Casimir inequalities for a spin-1 Heisenberg strip with three sites, one heptagon and one octagon per cell

Each cell n ∈ ℤ has spins aₙ, bₙ and cₙ of length 1 (ħ = 1), and

H = Σₙ [aₙ·aₙ₊₁ + aₙ·bₙ₊₁ + cₙ·aₙ₊₂ + bₙ·cₙ₊₁].

Bound the ground-state energy per cell, e, in exact rationals by adding angular momenta.

Bounds are rounded outwards (lower ones down, upper ones up), but a fraction's decimal after ≈ is rounded to the nearest. The gap and percentages come from the printed bounds, and the one after “at most” is rounded up.

Averaged over n, let x = ⟨aₙ·aₙ₊₁⟩, y = ⟨aₙ·bₙ₊₁ + cₙ·aₙ₊₂⟩/2 and z = ⟨bₙ·cₙ₊₁⟩, so that e = x + 2y + z. A block here is two groups of spins, with one coupling inside each and one between them. The pairs in a group of total length A add up to [A(A + 1) − Σs(s + 1)]/2, and groups of lengths A ≥ B have a scalar product in [−B(A + 1), AB]. A block's lowest level, averaged over its images under the lattice's symmetries, is a linear inequality on the means, and a linear program combines these.

Single bonds give x ≥ −2, y ≥ −2 and z ≥ −2, so e ≥ −2 − 4 − 2 = −8.

Blocks of three spins:
- a₂·(a₁ + a₃) ≥ −1×(2 + 1), so x ≥ −3/2 (the last optimum had −2).
- a₃·(c₁ + b₄) ≥ −1×(2 + 1), so y ≥ −3/2 (was −2).
- b₂·(a₁ + c₃) ≥ −1×(2 + 1), so y + z ≥ −3 (was −4).
Then e = x + y + (y + z) ≥ −3/2 − 3/2 − 3 = −6. An optimal point is x = −3/2, y = −3/2, z = −3/2.

Blocks of four spins:
- a₂·(a₁ + a₃ + b₃) ≥ −1×(3 + 1), so 2x + y ≥ −4 (was −9/2).
- a₃·(c₁ + a₂ + b₄) ≥ −1×(3 + 1), so x + 2y ≥ −4 (was −9/2).
Then e = (1/3)(2x + y) + (1/3)(x + 2y) + (y + z) ≥ −4/3 − 4/3 − 3 = −17/3 ≈ −5.6667. An optimal point is x = −4/3, y = −4/3, z = −5/3.

Blocks of five spins:
- a₃·(c₁ + a₂ + a₄ + b₄) ≥ −1×(4 + 1), so x + y ≥ −5/2 (was −8/3).
Then e = (x + y) + (y + z) ≥ −5/2 − 3 = −11/2 = −5.5. An optimal point is x = −3/2, y = −1, z = −2. Such blocks of six gain nothing in x, y and z alone.

All two-group blocks of up to six among nine consecutive spins (ordered a₁, b₁, c₁, a₂, …), with 16 unknowns, give e ≥ −5.3348 from 15 inequalities, a separate certificate that is not printed.

From above, take products of blocks in which two groups at full length are coupled to their least total spin. The projection theorem gives the moments, and a bond between blocks has their product. Periods of 1, 2 and 3 cells were searched.
- Single spins, repeated every three cells: point a₁, b₁, a₃, b₃, c₃ up and c₁, a₂, b₂, c₂ down. Then x = (−2×1 + 1)/3 = −1/3, y = (−5×1 + 1)/6 = −2/3 and z = −1, so e ≤ −8/3 ≈ −2.6667.
- Pairs, repeated every two cells: couple b₁ with c₂ to a singlet, so that ⟨b₁·c₂⟩ = −2; likewise b₂ with c₃; point a₁ up and a₂ down. Then x = −1, y = 0 and z = −2, so e ≤ −3.
- Up to five spins, repeated every three cells: couple a₁ + c₃ (spin 2) with b₂ to total spin 1, pointing up, so that, for example, ⟨a₁·b₂⟩ = −3/2, ⟨aᶻ₁⟩ = 3/4 and ⟨bᶻ₂⟩ = −1/2; likewise b₃ + a₆ with c₄, pointing up; couple b₁ with c₂ to a singlet, so that ⟨b₁·c₂⟩ = −2; point a₂ down. Then x = (−2×3/4 + 9/16)/3 = −5/16, y = (−2×3/2 − 2×3/4 + 2×0)/6 = −3/4 and z = (−2 − 2×3/2)/3 = −5/3, so e ≤ −167/48 ≈ −3.4792.

Numerically, locally translation-invariant density matrices on 7 spins certify e ≥ −6.223 (0.5 s for the best cluster tried), and a matrix-product state of bond dimension 32 certifies e ≤ −4.598 (4 s). The gap between the rational bounds −5.3348 (from all two-group blocks) and −167/48 is 1.86, about 40% of |e| ≈ 4.598. By the numerical bounds, the rational lower bound's own error is at most 40% of that gap.

The matrix-product state has x = −0.877, y = −1.169 and z = −1.382 (uncertified). Its excess over −11/2, which includes its own error, is the sum of each inequality's slack times its multiplier:

inequality | slack | multiplier | product
x + y ≥ −5/2 | 0.454 | 1 | 0.454
y + z ≥ −3 | 0.449 | 1 | 0.449

These products, from the rounded means, add up to 0.903.

With coupling J on the z bonds, e = x + 2y + Jz. Leaving out the uncoupled pairs, the inequalities above give:

J | optimal x, y, z | e ≥
0 to 1 | −1, −3/2, −3/2 | −4 − (3/2)J
1 to 4 | −3/2, −1, −2 | −7/2 − 2J